Glauber dynamics of a lattice gas on the tetragonal lattice

Every site of the tetragonal lattice (each site has 4 in-plane bonds and 2 interlayer bonds) has a particle (●) or none (○). A configuration's weight has a factor 1/3 per in-plane bond with both ends occupied, 1/4 per interlayer bond with both ends occupied and 1/2 per particle. At rate 1 each site is redrawn given the rest. Bound the generator's least nonzero decay rate Δ, for all large periodic systems whose sides are multiples of 6 cells.

All bounds and ranges are rounded outwards (lower limits down, upper ones up). The percentage width comes from the printed bounds.

Dobrushin's bound. A one-site difference between two coupled copies heals at rate 1. It spreads to a neighbour no faster than its influence, the total variation by which it changes that neighbour's law. So Δ ≥ 1 − Σ influence. Throughout, outside neighbours are treated as independent, even if shared or adjacent, which only adds cases. A site's law, as one neighbour (the partner) changes, with one row for each value of its odds:
other neighbours | odds ●:○ without the partner | P(●) if the partner is ●, ○ | influence (decimals rounded up)
in-plane bond (largest only):
in-plane ●●●, interlayer ○○ | 1:54 | 1/163, 1/55 | 108/8965
in-plane ●●○, interlayer ●○ | 1:72 | 1/217, 1/73 | 144/15841
in-plane ●●○, interlayer ○○ | 1:18 | 1/55, 1/19 | 36/1045
in-plane ●○○, interlayer ●○ | 1:24 | 1/73, 1/25 | 48/1825
in-plane ●○○, interlayer ○○ | 1:6 | 1/19, 1/7 | 12/133
in-plane ○○○, interlayer ●● | 1:32 | 1/97, 1/33 | 64/3201
in-plane ○○○, interlayer ●○ | 1:8 | 1/25, 1/9 | 16/225
in-plane ○○○, interlayer ○○ | 1:2 | 1/7, 1/3 | 4/21
interlayer bond (largest only):
in-plane ●●●●, interlayer ○ | 1:162 | 1/649, 1/163 | 0.0046
in-plane ●●●○, interlayer ○ | 1:54 | 1/217, 1/55 | 162/11935
in-plane ●●○○, interlayer ● | 1:72 | 1/289, 1/73 | 216/21097
in-plane ●●○○, interlayer ○ | 1:18 | 1/73, 1/19 | 54/1387
in-plane ●○○○, interlayer ● | 1:24 | 1/97, 1/25 | 72/2425
in-plane ●○○○, interlayer ○ | 1:6 | 1/25, 1/7 | 18/175
in-plane ○○○○, interlayer ● | 1:8 | 1/33, 1/9 | 8/99
in-plane ○○○○, interlayer ○ | 1:2 | 1/9, 1/3 | 2/9
Here 1 − (4·4/21 + 2·2/9) is −13/63, so it fails.

Pairs. Minus the generator is a sum H of projectors hₓ = 1 − (conditional average over site x), which commute unless adjacent, so H² ≥ H + Σ{h,h′} over bonds. Also {h,h′} ≥ −c(h + h′), with c the two sites' maximal correlation given the rest. The largest distinct values:
bond | their odds without each other | joint weights | c²
in-plane | 1:2, 1:2 | [[1,6], [6,12]] | 24²/(7·18·7·18) = 16/441
interlayer | 1:2, 1:2 | [[1,8], [8,16]] | 48²/(9·24·9·24) = 4/81
So the largest c on each bond equals the largest influence, and this gains nothing on Dobrushin.

The coefficient of h may depend on the other sites, which h leaves alone. An exact check shows {h,h′} + ah + a′h′ ≥ 0 with these a, listed by the site's odds without its partner, for partner ●, ○:
interlayer bond: 1:648 → 0.675, 0.806; 1:162 → −0.013, 0.012; 1:216 → 0.042, 0.005; 1:54 → 0.39, 0.012; 1:72 → 0.307, 0.01; 1:18 → 0.397, 0.034; 1:24 → 0.337, 0.027; 1:6 → 0.461, 0.087; 1:8 → 0.394, 0.071; 1:2 → 0.547, 0.169
in-plane bond: 1:864 → −0.252, 0.689; 1:216 → 0.014, 0.005; 1:288 → 0.025, 0.004; 1:54 → 0.21, 0.011; 1:72 → 0.154, 0.009; 1:96 → 0.121, 0.007; 1:18 → 0.276, 0.03; 1:24 → 0.219, 0.024; 1:32 → 0.169, 0.019; 1:6 → 0.367, 0.074; 1:8 → 0.303, 0.061; 1:2 → 0.469, 0.131
Over its bonds, a site's a add up, in some of the tightest cases, to 0.01 + 0.397 + 2·0.009 + 2·0.219 = 0.863 amid in-plane ●●○○, interlayer ●○; 2·0.034 + 2·0.03 + 2·0.367 = 0.862 amid in-plane ●●○○, interlayer ○○; 0.027 + 0.461 + 3·0.024 + 0.303 = 0.863 amid in-plane ●○○○, interlayer ●○; 2·0.087 + 3·0.074 + 0.469 = 0.865 amid in-plane ●○○○, interlayer ○○; 2·0.394 + 4·0.019 = 0.864 amid in-plane ○○○○, interlayer ●●; 0.071 + 0.547 + 4·0.061 = 0.862 amid in-plane ○○○○, interlayer ●○; 2·0.169 + 4·0.131 = 0.862 amid in-plane ○○○○, interlayer ○○. The largest possible sum is 0.865, so Δ ≥ 0.135.

Clusters. A semidefinite program shares the products in H² among the bonds and the connected sets of k sites, so that each set's Σb{h,h′} + Σah is ≥ 0 for every boundary. Then Δ ≥ 1 − Σa, summed over the sets that contain a site.
k | shapes | boundary cases | Δ ≥ (each a constant) | Δ ≥ (each a depends on the neighbours) | unknowns in the latter | seconds
2 | 2 | 133 | fails (≈ −0.21) | 0.139 | 44 | 0.1
3 | 3 | 2070 | fails (≈ −0.091) | 0.174 | 213 | 6
Without the positive products of non-neighbours, k = 3 gives 0.151.

Upper bound. Δ ≤ ⟨H²⟩/⟨H⟩ for any test function. Take Σεₓuₓ, with u = 1, 0 on ●, ○ and ε alternating in sign. With dₓ = hₓuₓ, the ratio is 1 + 2Σ_bonds Re(ε*ε′)⟨dd′⟩/Σ_sites |ε|²⟨d²⟩. Each average lies between its extremes over all boundary conditions of a surrounding patch:
patch | ⟨d²⟩ | ⟨dd′⟩ in-plane | ⟨dd′⟩ interlayer | Δ ≤
12 sites (0.03 s) | 0.074 to 0.216 | 0.0069 to 0.0365 | 0.0084 to 0.0413 | 0.795
14 sites (0.04 s) | 0.074 to 0.212 | 0.0069 to 0.0361 | 0.0085 to 0.0408 | 0.790
20 sites (1 s) | 0.075 to 0.192 | 0.007 to 0.0332 | 0.0085 to 0.0376 | 0.766
Per cell, the last is 1 + (−4·0.007 − 2·0.0085)/(0.192). So 0.174 ≤ Δ ≤ 0.766, a width of 77% of the upper bound.